Delsarte–Yudin and Cohn–Woo three-point bounds for 50 particles on the sphere S⁴ with the logarithmic repulsion −ln r

N = 50 classical particles lie on the unit sphere in ℝ⁵, and r is the chord between two. The energy E sums −ln r over all 1225 pairs, and E₀ is its minimum.

Bounds are rounded outwards (lower ones down, upper ones up). The percentages that pairs and triples leave or close come from the printed bounds.

With t = x·y = 1 − r²/2, a pair has f(t) = −½ ln(2 − 2t). The zonal polynomials of S⁴ are P₁ = t, P₂ = (5t² − 1)/4, P₃ = (7t³ − 3t)/4, P₄ = (21t⁴ − 14t² + 1)/8, P₅ = (33t⁵ − 30t³ + 5t)/8, P₆ = (429t⁶ − 495t⁴ + 135t² − 5)/64, … By the addition theorem, each structure factor S_k = 1 + (1/25) Σ_pairs P_k(t) is a sum of squares. For h = Σ c_k P_k,
E = 1250 c₀ − 25 h(1) + Σ_pairs (f − h) + 25 Σ_(k≥1) c_k S_k,
so E₀ ≥ 1250 c₀ − 25 h(1) if h ≤ f and c₁, c₂, … ≥ 0.

Where should h touch f? The uniform moments are ⟨t^j⟩ = 0, 1/5, 0, 3/35, 0, 1/21, … If S₁ to S_m vanished, a particle's 49 partners would have Σ t^j = 50⟨t^j⟩ − 1 = −1, 9, −1, 23/7, −1, 29/21, … up to j = m. Rule m, the Gauss or Radau quadrature for these sums, puts w partners at each root t of a polynomial. As f's derivatives are nonnegative, its Hermite interpolant there is an h ≤ f. Each has c_k ≥ 0, and proves E₀ ≥ 25 Σ w f. The last column is the rule's own 1 + Σ w P_(m+1)(t), which no real configuration can make negative. All entries are calculated from the unrounded t and w.
m | polynomial | t (w) | f(t) | lower bound | S_(m+1)
1 | 49t + 1 | −0.020 (49) | −0.3567 | −437.0 | −11
2 | (t + 1)(6t − 1) | −1 (7.86), 1/6 (41.14) | −0.6931, −0.2554 | −398.9 | −12
3 | 11t² + t − 2 | −0.474 (23.07), 0.383 (25.93) | −0.5407, −0.1048 | −379.78 | −4.1
4 | (t + 1)(7t² − t − 1) | −1 (2.14), −0.313 (26.29), 0.456 (20.56) | −0.6931, −0.4828, −0.04209 | −376.15 | −3.4
5 | 21t³ + 7t² − 7t − 1 | −0.709 (8.67), −0.132 (23.95), 0.508 (16.38) | −0.6145, −0.4087, 0.007849 | −374.724 | 0
The rule for m = 6 is the same. Rule 5 has S₇ = 4.1, S₈ = 2.1, S₉ = −1.4, S₁₀ = 0.68, S₁₁ = 1.4. Imposing S_k ≥ 0 up to k = 20 gives −374.622.

For an explicit h of degree 5, round the nodes to −0.7, −0.7, −0.1, −0.1, 0.5, 0.5 (doubled where h is tangent). Calculated unrounded and shown to 6 decimals, f's divided differences are
order 0: −0.611888, −0.611888, −0.394229, −0.394229, 0, 0
order 1: 0.294118, 0.362765, 0.454545, 0.657048, 1
order 2: 0.114412, 0.152967, 0.337504, 0.571587
order 3: 0.064258, 0.15378, 0.390138
order 4: 0.074602, 0.196965
order 5: 0.101969
h = −0.611888 + 0.294118(t + 0.7) + 0.114412(t + 0.7)² + 0.064258(t + 0.7)²(t + 0.1) + 0.074602(t + 0.7)²(t + 0.1)² + 0.101969(t + 0.7)²(t + 0.1)²(t − 0.5)
= −0.346679 + 0.497922t + 0.240642t² + 0.181582t³ + 0.186768t⁴ + 0.101969t⁵
= −0.282542 + 0.600022 P₁ + 0.292123 P₂ + 0.156732 P₃ + 0.07115 P₄ + 0.02472 P₅.
Here f − h = (t + 0.7)²(t + 0.1)²(t − 0.5)² f⁽⁶⁾(ξ)/720 ≥ 0, h(1) = 0.8622 and E₀ ≥ −374.74.

Could real particles follow rule 5? Call its shells A, B, C. The polynomials ℓ_a = Σ ℓ_ak P_k that are 1 on shell a and 0 on the others are 0.1894 − 0.5353 P₁ + 1.1406 P₂, 0.4334 − 0.5448 P₁ − 2.1679 P₂, 0.3772 + 1.0801 P₁ + 1.0273 P₂. Sums of their products would be uniform averages, so a pair in shell c, at t, would carry 50 Σ ℓ_ak ℓ_bk P_k(t)/n_k − ℓ_a(1)δ_bc − ℓ_b(1)δ_ac triangles with the other sides a and b, where n_k = 1, 5, 14 counts harmonics. The table uses the unrounded t and ℓ, and takes each triangle on one of its sides.
ab on c | Gram determinant | count
AA on A | −1.22 | −0.071
AB on A | −0.155 | 0.977
AC on A | 0.248 | 6.768
BB on A | 0.438 | 13.633
BC on A | 0.317 | 9.339
CC on A | −0.384 | 0.271
BB on B | 0.943 | 9.728
BC on B | 0.725 | 8.283
CC on B | 0.399 | 4.713
CC on C | 0.488 | 8.343
The count is negative for AA on A. The count is positive, although a negative determinant forbids the triangle, for AB on A and CC on A.

For three distinct particles x, y, z let u = x·y, v = x·z, p = y·z − uv and q = (1 − u²)(1 − v²). The zonal polynomials of the azimuths about x become Q₀ = 1, Q₁ = p, Q₂ = (4p² − q)/3, Q₃ = 2p³ − pq, Q₄ = (16p⁴ − 12p²q + q²)/5, Q₅ = (16p⁵ − 16p³q + 3pq²)/3, … Averaged over triples, M_k[i, j] = 48⟨u^i v^j Q_k⟩ + ⟨u^(i+j) (1 − u²)^k⟩ is positive semidefinite, by the same addition theorem, and the Gram determinant requires q ≥ p². A semidefinite program adds this up to total degree D, and interval arithmetic verifies its bound.
D | moments | nearest shells t (w) with w > 0.06, uncertified | lower bound | seconds
10 | 66 | −0.75 (6.1), −0.41 (7.7), −0.07 (19.6), 0.52 (15.7) | no gain | 0.8
12 | 101 | −0.75 (6.1), −0.42 (7), −0.21 (2.3), −0.06 (17.9), 0.52 (15.6) | −374.617 | 2.3
14 | 146 | …, −0.41 (4.9), −0.26 (5.8), −0.05 (16.1), 0.28 (0.5), 0.52 (15.2) | −374.598 | 3.3
16 | 203 | …, −0.4 (6.2), −0.14 (14.8), 0.07 (6.1), 0.31 (0.6), 0.52 (14.8) | −374.572 | 20

The best of 1000 numerical descents has, numerically, 12 kinds of site, with t from −0.965 to 0.652. Its verified energy gives −374.572 ≤ E₀ ≤ −374.363. Random positions average −338.69, so the correlation energy (the amount that the upper bound saves) is 35.67. Pairs alone leave 0.73% of the correlation energy. Triples close 0% of that at D = 10, 1.9% at D = 12, 9.3% at D = 14 and 19.3% at D = 16, leaving 0.59%.

At D = 16 the gain over pairs (uncertified) falls to 95% without q ≥ p², 94% without M₀, 30% without M₁, 42% without M₂, 40% without M₃, 67% without M₄ and 60% without M₅. These tests don't cover the other constraints. S₁ to S₉ are 0, 0, 0, 0.0018, 0, 0.53, 3.3, 1.6, 0.062 in the relaxed optimum (where 0 means under 10⁻⁴) and 0, 0.00011, 0.0020, 0.011, 0.028, 0.90, 2.7, 1.5, 0.30 in the trial. On the trial, the certificate's slack comes from penalized triangles (30%), M₅ (22%), M₂ (13%), M₄ (12%), M₃ (10%), M₁ (6%) and smaller terms (7%). No pair's slack can exceed the gap, so interval bounds on it show that a ground state has every r ≥ 0.24.